Free energy of a lattice gas with plaquette interactions

Each site of the infinite square lattice is empty (0) or occupied (1). Every 2×2 block has Boltzmann weight 1 with one particle, just an adjacent pair, just a diagonal pair or four particles; 2 with three particles; and is otherwise forbidden. Bound κ = lim Z^(1/N), where Z sums these weights on a rectangle of N sites with free boundaries. The free energy per site is −kT ln κ.

Bounds are rounded outwards (lower ones down, upper ones up), and the gaps between them come from the printed numbers.

Let λₙ and μₙ be the growth factors of Z per row on an open strip and on a cylinder, with rows of n sites. Building Z column by column instead uses a matrix S that is symmetric, because the weights are mirror symmetric. Rayleigh's principle for S, with half of a strip as trial vector, gives κ^(n−m) ≥ λₙ/λₘ for odd m < n, and tr Sⁿ gives κⁿ ≤ μₙ for even n (Calkin–Wilf).

Each growth factor is the top eigenvalue of a transfer matrix T. Rows equivalent under spatial symmetry form one class, as do those joined by a slash, which continue alike. Entry (i, j) sums the weights of all rows of class j that can follow one of class i. Rows that are forbidden, or that nothing can follow, are left out.

Strip of 1, on 0, 1: T = [1 1; 1 1], so λ₁ = 2.
Strip of 2, on 00, 01, 11: T = [0 2 1; 1 2 2; 1 4 1] has the characteristic factor x³ − 3x² − 9x − 4, so λ₂ ≈ 4.9720.
Cylinder of 2, joined both ways round, on 00, 01, 11: T = [0 2 1; 1 2 4; 1 8 1] has the characteristic factor x³ − 3x² − 33x − 12, so μ₂ ≈ 7.5692.
Strip of 3, on 000, 001, 010/101, 011, 111: T = [0 0 2 2 1; 0 1 2 3 2; 1 2 2 4 4; 1 3 4 5 2; 1 4 8 4 1] maps (14, 22, 34, 37, 43) to (185, 287, 446, 487, 565), so 287/22 ≤ λ₃ ≤ 185/14. Numerically, λ₃ ≈ 13.132.
Cylinder of 3, on 000, 001, 011, 111: T = [0 0 3 1; 0 2 5 4; 1 5 9 4; 1 12 12 1] maps (11, 29, 45, 55) to (190, 503, 781, 954), so 190/11 ≤ μ₃ ≤ 781/45. Numerically, μ₃ ≈ 17.350.
Strip of 4, on 0000, 0001, 0010, 0011, 0101, 0110, 0111, 1001, 1011, 1111: T = [0 0 0 0 2 1 2 0 2 1; 0 0 1 1 2 1 3 0 3 2; 0 1 1 1 2 2 6 1 3 4; 0 1 1 1 4 4 6 2 3 2; 1 2 2 4 2 2 8 1 4 8; 1 2 4 8 4 1 4 1 8 4; 1 3 6 6 8 2 5 2 10 2; 0 0 2 4 2 1 4 0 4 4; 1 3 3 3 4 4 10 2 5 4; 1 4 8 4 16 4 4 4 8 1] maps (7, 11, 18, 19, 28, 27, 32, 17, 30, 38) to (245, 382, 609, 660, 948, 929, 1110, 595, 1027, 1301), so 609/18 ≤ λ₄ ≤ 595/17. Numerically, λ₄ ≈ 34.337.
Cylinder of 4, on 0000, 0001, 0011, 0101, 0111, 1111: T = [0 0 0 2 4 1; 0 1 2 2 9 4; 0 2 9 4 12 4; 1 4 8 2 16 16; 1 9 12 8 25 4; 1 16 16 32 16 1] maps (4, 10, 15, 25, 27, 35) to (193, 473, 719, 1206, 1289, 1671), so 473/10 ≤ μ₄ ≤ 193/4. Numerically, μ₄ ≈ 47.836.
Cylinder of 6, on 000000, 000001, 000011, 000101, 000111, 001001, 001011, 001111, 010101, 010111, 011011, 011111, 111111: T = [0 0 0 0 0 0 0 0 2 6 3 6 1; 0 0 0 1 1 0 4 2 2 11 5 17 4; 0 0 1 2 2 0 14 9 4 16 9 20 4; 0 1 2 3 5 1 12 12 2 17 8 44 16; 0 1 2 5 9 4 24 16 8 29 20 32 4; 0 0 0 2 8 2 12 16 2 16 9 40 16; 0 2 7 6 12 3 30 34 4 28 14 56 16; 0 2 9 12 16 8 68 32 16 52 20 44 4; 1 6 12 6 24 3 24 48 2 24 12 96 64; 1 11 16 17 29 8 56 52 8 57 24 108 16; 1 10 18 16 40 9 56 40 8 48 33 72 16; 1 17 20 44 32 20 112 44 32 108 36 57 4; 1 24 24 96 24 48 192 24 128 96 48 24 1] maps (10, 25, 38, 63, 68, 62, 96, 114, 161, 172, 148, 199, 254) to (3246, 8096, 12394, 20462, 22024, 20200, 31192, 37160, 52174, 55936, 47986, 64566, 82600), so 8096/25 ≤ μ₆ ≤ 12394/38. Numerically, μ₆ ≈ 324.84.

Each eigenvalue lies between a Rayleigh quotient and the largest ratio (Tv)ᵢ/vᵢ of a positive vector (Collatz–Wielandt), and what follows uses those enclosures unrounded, or the exact values. The table skips some odd n, takes the best m, and gives the least gap so far in ln κ over the estimated entropy, Δ ≈ 0.558 per site.
n | m | κ ≥ | κ ≤ | gap/Δ | time
2 | 1 | 2.4859 | 2.7513 | 18% | <0.01 s
3 | 1 | 2.5623 | – | 13% | <0.01 s
4 | 3 | 2.6148 | 2.6299 | 1.0% | <0.01 s
5 | 3 | 2.6191 | – | 0.74% | <0.01 s
6 | 5 | 2.6199 | 2.6219 | 0.14% | <0.01 s
8 | 7 | 2.62077 | 2.62109 | 0.022% | <0.01 s
10 | 9 | 2.620933 | 2.620986 | 0.0036% | <0.01 s
12 | 11 | 2.6209638 | 2.6209729 | 0.00062% | 0.03 s
14 | 13 | 2.6209694 | 2.6209711 | 0.00012% | 0.1 s
16 | 15 | 2.62097049 | 2.62097078 | 2.0×10⁻⁵% | 0.6 s

Parity matters here: λ₃/λ₂ = 2.641 exceeds κ and μ₃^(1/3) = 2.589 is below κ. The trial vector may also weight the states 0, 1 along each side of the strip: (2, 3) lifts √(λ₃/λ₁) from 2.5623 to 2.6137, and (3, 4) lifts √(λ₅/λ₃) from 2.619143 to 2.620905.

Altogether 0.96354466 ≤ ln κ ≤ 0.96354478. With all weights raised to the powers 1 ∓ 0.001, μ₁₆ gives κ ≤ 2.61990725 and κ ≤ 2.62203523. As ln κ is convex in that power, chords to κ ≥ 2.62097049 bound its slope, the mean log weight per site: 0.40574 ≤ ⟨ln w⟩ ≤ 0.40616. So the entropy has 0.55738 ≤ ln κ − ⟨ln w⟩ ≤ 0.55781.